Spin-3/2 Ising model on the Lieb lattice, with J₁, J₂ and D

The infinite Lieb lattice consists of the integer points (x, y) with no odd coordinate (type A) or one (type B), with metric R² = x² + y². Each site has a doubled spin S = ±1 or ±3, and H = Σ J SᵢSⱼ + Σ D Sᵢ², counting each pair once, with couplings labelled by symmetry class.

class | R² | example | pairs per site
1 | 1 | (0,0) to (1,0), A–B | 4/3
2 | 2 | (1,0) to (0,1), B–B | 4/3

Bound the ground-state energy per site, E₀, for (J₁, J₂, D) = (−20, 7, 16), (5, 2, 3), (−4, 2, 1) and (8, 5, −1).

With spatial averages Q = ⟨S²⟩ and C = ⟨SᵢSⱼ⟩, the energy per site is E = (4/3)J₁C₁ + (4/3)J₂C₂ + (1/3)DQ_A + (2/3)DQ_B. An inequality that holds in every state of a small cluster can be averaged over all the cluster's symmetry images. That makes it a linear constraint on these moments in any configuration, periodic or not. Below, a, b, c, … are the values on a cluster's sites, in order, and brackets give the classes of their pairs. Each step adds a constraint that the last optimum violates, and minimizes E again. The steps were picked from a wider search, with the final certificate known.

For (−20, 7, 16), E = (16/3)Q_A + (32/3)Q_B − (80/3)C₁ + (28/3)C₂. Term by term, E ≥ −308 at the moments (Q_A, Q_B, C₁, C₂) = (1, 1, 9, −9).
On the pair a (0,0), b (1,0) [types AB; in class 1], L₁ = ⟨(a−b)²⟩ = Q_A + Q_B − 2C₁ ≥ 0. It was −16 at the last optimum; now linear programming gives E ≥ −180 at (9, 9, 9, −9).
On the right triangle a (0,0), b (1,0), c (0,1) [types ABB; ab, ac in class 1; bc in 2], ⟨(2b+2c−3a)²⟩ = 9Q_A + 8Q_B − 24C₁ + 8C₂ ≥ 1, as the sum is odd, so L₂ = −1 + 9Q_A + 8Q_B − 24C₁ + 8C₂ ≥ 0. It was −136; now E ≥ −388/9 at (9, 1, 2/3, −9).
On (1,0), (0,1) [types BB; in class 2], ⟨(a+b)²⟩ = 2Q_B + 2C₂, so L₃ = Q_B + C₂ ≥ 0. It was −8; now E ≥ −356/9 at (9, 1, 10/3, −1).
On the sites of L₁, a² + 3b² − 4ab ≥ 0 in all 4² states, so L₄ = Q_A + 3Q_B − 4C₁ ≥ 0. It was −4/3; now E ≥ −1052/27 at (9, 13/9, 10/3, −13/9).
On the sites of L₂, (b+c−a)² ≥ 1 gives L₅ = −1 + Q_A + 2Q_B − 4C₁ + 2C₂ ≥ 0. It was −16/3; now E ≥ −92/3 at (9, 5, 6, 3).
The certificate is E + 92/3 = (7/9)L₂ + (4/9)L₄ + (14/9)L₅ + (11/3)(9 − Q_A), in which no term is negative. From above, a search of periodic cells suggests S = +1 where x ≡ 1 mod 2; otherwise S = +3 (3-site cell). Per cell SᵢSⱼ sums to 24 over 4 and 12 over 4 pairs, which matches the optimum, so E₀ = −92/3.
Relative to the ordering energy (a uniformly random configuration’s energy minus this one’s), 80 + 92/3 = 332/3, the gap went 251%, 135%, 11%, 8.0%, 7.5%, 0, and dropping one constraint reopens it to 17% (L₂), 2.4% (L₄) or 7.5% (L₅). For general couplings the multipliers are (−3J₁ − 2J₂ − 2D)/18 on L₂, (2D − 4J₂)/9 on L₄, (6J₁ + 10J₂ + 4D)/9 on L₅ and (−5J₁ − 2J₂ − 4D)/6 on (9 − Q_A). Varying J₂ alone, the proof holds for 28/5 ≤ J₂ ≤ 8.

For (5, 2, 3), E = Q_A + 2Q_B + (20/3)C₁ + (8/3)C₂. With L₁ to L₅, E ≥ −65 at (1, 9, −9, −9).
On the sites of L₁, L₆ = ⟨(a+b)²⟩ = Q_A + Q_B + 2C₁ ≥ 0. It was −8; now E ≥ −57 at (9, 9, −9, −9).
On the sites of L₂, (3a+2b+2c)² ≥ 1 gives L₇ = −1 + 9Q_A + 8Q_B + 24C₁ + 8C₂ ≥ 0. It was −136; now E ≥ −173/9 at (9, 9, −10/3, −9).
On the sites of L₂, (a+b+c)² ≥ 1 gives L₈ = −1 + Q_A + 2Q_B + 4C₁ + 2C₂ ≥ 0. It was −16/3; now E ≥ −47/3 at (9, 9, −6, −1).
On the sites of L₂, ab + ac + bc ≥ −9 in all 4³ states, so L₉ = 9 + 2C₁ + C₂ ≥ 0. It was −4; now E ≥ −13 at (9, 5, −6, 3).
The certificate is E + 13 = (1/6)L₇ + (1/3)L₈ + (2/3)L₉ + (5/6)(9 − Q_A). Take S = −3 at (0,1); S = +3 at (0,0); otherwise S = −1, with periods (2,0), (0,2) (3-site cell). Per cell SᵢSⱼ sums to −24 over 4 and 12 over 4 pairs, which matches the optimum, so E₀ = −13.
Relative to the ordering energy, 15 + 13 = 28, the gap went 186%, 157%, 22%, 9.5%, 0, and dropping one constraint reopens it to 4.8% (L₇), 6.3% (L₈) or 9.5% (L₉). As C₂ = 3 − (1/4)L₇ + L₈ + L₉ − (5/4)(9 − Q_A), any configuration within ε of E₀ has 3 − (3/2)ε ≤ C₂ ≤ 3 + 3ε.

For (−4, 2, 1), E = (1/3)Q_A + (2/3)Q_B − (16/3)C₁ + (8/3)C₂. With L₁ to L₉, E ≥ −77/3 at (9, 9, 6, −1).
On the sites of L₂, −ab − ac + bc ≥ −9 in all 4³ states, so L₁₀ = 9 − 2C₁ + C₂ ≥ 0. It was −4; now E ≥ −53/3 at (1, 9, 1, −7).
The certificate is E + 53/3 = (1/3)L₅ + 2L₁₀. Take S = −3 at (0,1); S = +3 at (1,0); otherwise S = −1, with periods (2,0), (0,2) (3-site cell). Per cell SᵢSⱼ sums to 0 over 4 and −36 over 4 pairs, and the moments are (1, 9, 0, −9), so E₀ = −53/3.
Relative to the ordering energy, 5 + 53/3 = 68/3, the gap went 35%, 0, and dropping one constraint reopens it to 7.8% (L₅) or 35% (L₁₀). In this structure (0,0) and its periodic copies can each change at no cost, and no two share a term, so the residual entropy is at least (1/3) ln 2 per site.

For (8, 5, −1), E = −(1/3)Q_A − (2/3)Q_B + (32/3)C₁ + (20/3)C₂. With L₁ to L₁₀, E ≥ −69 at (9, 9, 0, −9).
The certificate is E + 69 = (16/3)L₉ + (1/3)(9 − Q_A) + (2/3)(9 − Q_B) + (4/3)(9 + C₂). Take S = −3 where y ≡ 1 mod 2; otherwise S = +3 (3-site cell). Per cell SᵢSⱼ sums to 0 over 4 and −36 over 4 pairs, which matches the optimum, so E₀ = −69.
Relative to the ordering energy, −5 + 69 = 64, dropping one constraint reopens the gap to 33% (L₉). For general couplings the multipliers are 2J₁/3 on L₉, −D/3 on (9 − Q_A), −2D/3 on (9 − Q_B) and (4J₂ − 2J₁)/3 on (9 + C₂). Varying J₂ alone, the proof holds for J₂ ≥ 4. Below 4 the structure is beaten by S = −3 on type A and S = +3 on type B, with moments (9, 9, −9, 9).

The searches whose results were kept took 0.2 s.